Binary alloy on the fcc lattice, with V₁, V₂ and Y

The infinite fcc lattice consists of the integer points (x, y, z) with x + y + z even, with metric R² = x² + y² + z². Each site has an occupation n = 0 or 1, and H = Σ V nᵢnⱼ + Σ Y nᵢnⱼnₖnₗ, counting each pair once, with couplings labelled by symmetry class. A solute atom has n = 1, and a host atom n = 0. Y acts on every image of the regular tetrahedron (0,0,0), (1,1,0), (1,0,1), (0,1,1) (2 per site).

class | R² | example | pairs per site
1 | 2 | (0,0,0) to (1,1,0) | 6
2 | 4 | (0,0,0) to (2,0,0) | 3

Bound the least energy per site E₀ at each concentration θ from 0 to 1/2, for (V₁, V₂, Y) = (2, 1, −1).

With spatial averages θ = ⟨n⟩, P = ⟨nᵢnⱼ⟩ and U = ⟨nᵢnⱼnₖnₗ⟩, the energy per site is E = 6V₁P₁ + 3V₂P₂ + 2YU. An inequality that holds in every state of a small cluster can be averaged over all the cluster's symmetry images. That makes it a linear constraint on these moments in any configuration, periodic or not. Below, a, b, c, … are the values on a cluster's sites, in order, and brackets give the classes of their pairs. Coexisting domains of two structures attain the chord between their points (θ, E). Kanamori's method proves a chord to be E₀ by writing E minus the chord as a sum of nonnegative terms.

For (2, 1, −1), E = 12P₁ + 3P₂ − 2U. A search of periodic cells suggests these structures, with moments (θ, P₁, P₂, U):
I: the pure host; (0, 0, 0, 0); E = 0
II: solute atoms only where 3x + 5y − z ≡ 0 mod 12 (6-site cell, space group C2/m); (1/6, 0, 0, 0); E = 0
III: solute atoms only where x − z ≡ 0 mod 3 (3-site cell, space group Immm); (1/3, 1/18, 1/9, 0); E = 1
IV: solute atoms only at (0,0,0), (1,1,0), (1,0,3), (0,1,3), with periods (2,2,0), (2,0,2), (0,2,2) (8-site cell, space group Fd-3m); (1/2, 1/4, 0, 1/8); E = 11/4

On the regular tetrahedron a (0,0,0), b (1,1,0), c (1,0,1), d (0,1,1), add these lines, whose means follow the arrows:
  ab + ac + ad + bc + bd + cd → 6P₁
  −6abcd → −6U
Over 2⁴ states the least sum is 0, so L₁ = P₁ − U ≥ 0.
Chord I–II is exact, as E = 2L₁ + 10P₁ + 3P₂ ≥ 0.
On the 8-site cluster a (1,0,−1), b (1,−1,0), c (0,0,0), d (2,0,0), e (1,1,0), f (0,−1,1), g (1,0,1), k (0,1,1), add:
  −(a + b + c + d + e + g) → −6θ
  ab + ac + ad + ae + bc + bd + bg + ce + cg + de + dg + eg → 12P₁
  ag + be + cd → 3P₂
  −(bcfg + cegk) → −2U
Over 2⁸ states the least sum is −1, so L₂ = 1 − 6θ + 12P₁ + 3P₂ − 2U ≥ 0.
Chord II–III is exact, as E − (6θ − 1) = L₂ ≥ 0.
On the regular octahedron a (1,0,−1), b (1,−1,0), c (0,0,0), d (2,0,0), e (1,1,0), f (1,0,1) [ab, ac, ad, ae, bc, bd, bf, ce, cf, de, df, ef in class 1; af, be, cd in 2], the integer N = a+b+c+d+e+f has ⟨N⟩ = 6θ and ⟨N²⟩ = 6θ + 24P₁ + 6P₂, so (N−2)(N−3) ≥ 0 gives L₃ = 1 − 4θ + 4P₁ + P₂ ≥ 0.
On a (0,0,0), b (2,0,0), c (1,1,0), d (0,2,0), e (2,2,0), f (1,0,1), g (0,1,1), k (2,1,1), l (1,2,1), add:
  −(c + f + g + k + l) → −5θ
  cf + cg + ck + cl + fg + fk + gl + kl → 8P₁
  fl + gk → 2P₂
  −(acfg + bcfk + cdgl + cekl) → −4U
Over 2⁹ states the least sum is −1, so L₄ = 1 − 5θ + 8P₁ + 2P₂ − 4U ≥ 0.
Chord III–IV is exact, as E − ((21/2)θ − 5/2) = 2L₃ + (1/2)L₄ ≥ 0.

The formation energies E − 13θ are −13/6 (II), −10/3 (III) and −15/4 (IV). A linear program at fixed θ also bounds E₀, starting from the range that the one-site moment leaves each term alone (Fréchet's inequalities). The table gives its bound at the θ of II, III and IV as larger clusters are admitted, and the worst gap there, relative to the 7/8 by which IV beats a random arrangement with the same θ, which has E = 29/8.

θ | 1/6 | 1/3 | 1/2 | gap
each term alone (Fréchet) | −1/3 | −2/3 | −1 | 429%
plus L on ≤ 4 sites | 0 | 0 | 0 | 314%
plus L on ≤ 6 sites | 0 | 5/6 | 5/2 | 29%
plus L on ≤ 8 sites | 0 | 1 | 5/2 | 29%
plus L on ≤ 9 sites | 0 | 1 | 11/4 | 0

The searches whose results were kept took 0.3 s, with candidate clusters and inequalities already listed.